Replacing the long-range repulsion in a C₈H₈ hydrocarbon with one triangle by a short-range lower bound

The molecule is C₈H₈, with the SMILES C=CC=CC=C1C=C1. Its eight carbons, numbered in that order, have one π orbital each, and the eight bonds are 1–2–…–8 and 6–8. The Hamiltonian is H = −t Σ hᵢⱼ + U Σ nᵢ↑nᵢ↓ + Σ Vᵢⱼ(nᵢ − 1)(nⱼ − 1), where hᵢⱼ = Σσ (c†ᵢσ cⱼσ + h.c.) hops along a bond. Here t = 2.4 eV and U = 11.26 eV. The geometry is idealized as flat, with bonds of 1.4 Å, regular rings, radial bonds from the rings and 120° angles in the chains; 1–2–3–4, 2–3–4–5, 3–4–5–6 and 4–5–6–8 are trans. The last sum has each pair of atoms once. At r Å apart, Vᵢⱼ is Ohno's form U/√(1 + (Ur/14.4)²) rounded to 0.01 eV, which at the shortest distances gives 7.59 eV at 1.40 Å, 5.25 eV at 2.425 Å and 4.81 eV at 2.705 Å.

E₀ is the lowest energy of this finite Pariser–Parr–Pople model with eight π electrons. How much of the repulsion can a short-range model keep, while staying below it as an operator?

Bounds are rounded outwards (lower ones down, upper ones up), and the uniform repulsion W is rounded down. Errors come from the printed numbers.

Up to one-body terms the repulsion is ½Σᵢⱼ Vᵢⱼnᵢnⱼ, with Vᵢᵢ = U. Its rows are:
atom 1: 11.26, 7.59, 5.25, 3.67, 2.87, 2.31, 2.02, 1.89
atom 2: 7.59, 11.26, 7.59, 5.25, 3.67, 2.87, 2.47, 2.26
atom 3: 5.25, 7.59, 11.26, 7.59, 5.25, 3.67, 2.93, 2.75
atom 4: 3.67, 5.25, 7.59, 11.26, 7.59, 5.25, 4.01, 3.57
atom 5: 2.87, 3.67, 5.25, 7.59, 11.26, 7.59, 4.81, 4.81
atom 6: 2.31, 2.87, 3.67, 5.25, 7.59, 11.26, 7.59, 7.59
atom 7: 2.02, 2.47, 2.93, 4.01, 4.81, 7.59, 11.26, 7.59
atom 8: 1.89, 2.26, 2.75, 3.57, 4.81, 7.59, 7.59, 11.26

Put xᵢ = nᵢ − ρᵢ, with ρ = (1.03, 1, 1.04, 0.99, 1.13, 1.01, 0.9, 0.9) rounded from the density of H's numerical ground state, so that Σxᵢ = 0; all eigenvalues below are on such neutral vectors. If V − W is positive semidefinite on them, dropping ½x·(V − W)x can only lower the energy. This is Onsager's argument, and it leaves the repulsion W and a one-body potential. The simpler model's ground state, tried in the full H, also gives an upper bound. A uniform on-site W can be as large as V's least eigenvalue, 2.236 eV, whose charge pattern is (0.02, 0.06, −0.20, 0.44, −0.58, 0.60, −0.23, −0.11). With W = 2.23 eV, the dropped term's mean in H's numerical ground state is spread over V's eigenvectors as follows.

eigenvalue v | ⟨x²⟩ along it | ½(v − 2.23)⟨x²⟩
2.236 | 0.6459 | 0.002
2.550 | 0.6038 | 0.097
3.384 | 0.4953 | 0.286
3.716 | 0.6143 | 0.456
5.417 | 0.2853 | 0.455
9.930 | 0.1622 | 0.624
18.511 | 0.0621 | 0.506

A small semidefinite program then chooses, for each of three ranges, a W that is positive semidefinite on neutral vectors and makes that mean nearly least, and V − W ⪰ 0 is checked exactly after rounding. The table has each entry where some W isn't 0.

atom or pair | V | W on-site | W up to one bond | W up to two bonds
1 | 11.26 | 5.50 | 4.68 | 9.13
2 | 11.26 | 1.03 | 2.90 | 8.23
3 | 11.26 | 3.21 | 4.65 | 6.76
4 | 11.26 | 1.74 | 3.11 | 4.88
5 | 11.26 | 2.37 | 3.00 | 6.45
6 | 11.26 | 1.85 | 6.78 | 8.22
7 | 11.26 | 3.26 | 8.95 | 9.00
8 | 11.26 | 3.72 | 8.85 | 9.57
1–2 | 7.59 | 0 | 0.41 | 5.14
2–3 | 7.59 | 0 | 0.89 | 4.01
3–4 | 7.59 | 0 | 1.13 | 2.30
4–5 | 7.59 | 0 | 0.32 | 2.02
5–6 | 7.59 | 0 | 1.47 | 3.80
6–7 | 7.59 | 0 | 4.30 | 5.14
6–8 | 7.59 | 0 | 4.42 | 5.42
7–8 | 7.59 | 0 | 5.39 | 5.75
1–3 | 5.25 | 0 | 0 | 2.37
2–4 | 5.25 | 0 | 0 | 0.81
3–5 | 5.25 | 0 | 0 | 0.70
4–6 | 5.25 | 0 | 0 | 0.66
5–7 | 4.81 | 0 | 0 | 1.65
5–8 | 4.81 | 0 | 0 | 2.04

Each interacting model's energy is certified by Cholesky factorization in every spin sector, in about 6.3 s. The best determinant found, which breaks spin symmetry with |n↑ − n↓| up to 0.39, gives −15.448 eV, which is 1.221 eV above the last row's upper bound. Errors are measured from that bound, as shares of this correlation energy.

W | largest eigenvalue of V − W | dropped term's mean in H's state | Σ⟨nᵢ↑nᵢ↓⟩ in the simpler model | E₀ ≥ | E₀ ≤ | lower bound's error
none (Hartree) | 18.51 | 5.624 | 2.03 | −23.640 | −15.093 | 571%
uniform on-site | 16.28 | 2.426 | 1.73 | −19.535 | −16.032 | 235%
on-site | 15.60 | 1.655 | 1.63 | −18.660 | −16.176 | 163%
up to one bond | 9.54 | 0.776 | 1.54 | −17.544 | −16.539 | 72%
up to two bonds | 1.22 | 0.217 | 1.48 | −16.891 | −16.665 | 18%
all of V | 0.00 | 0.000 | 1.46 | −16.670 | −16.669 | –

Cutting V off in the fluctuations x, while keeping the one-body potential, isn't safe. Taking U alone or U and the bonds' Vᵢⱼ as W leaves least eigenvalues of −9.02 and −10.03 eV in V − W, and gives energies of about −9.375 and −17.580 eV, the first of which is above E₀.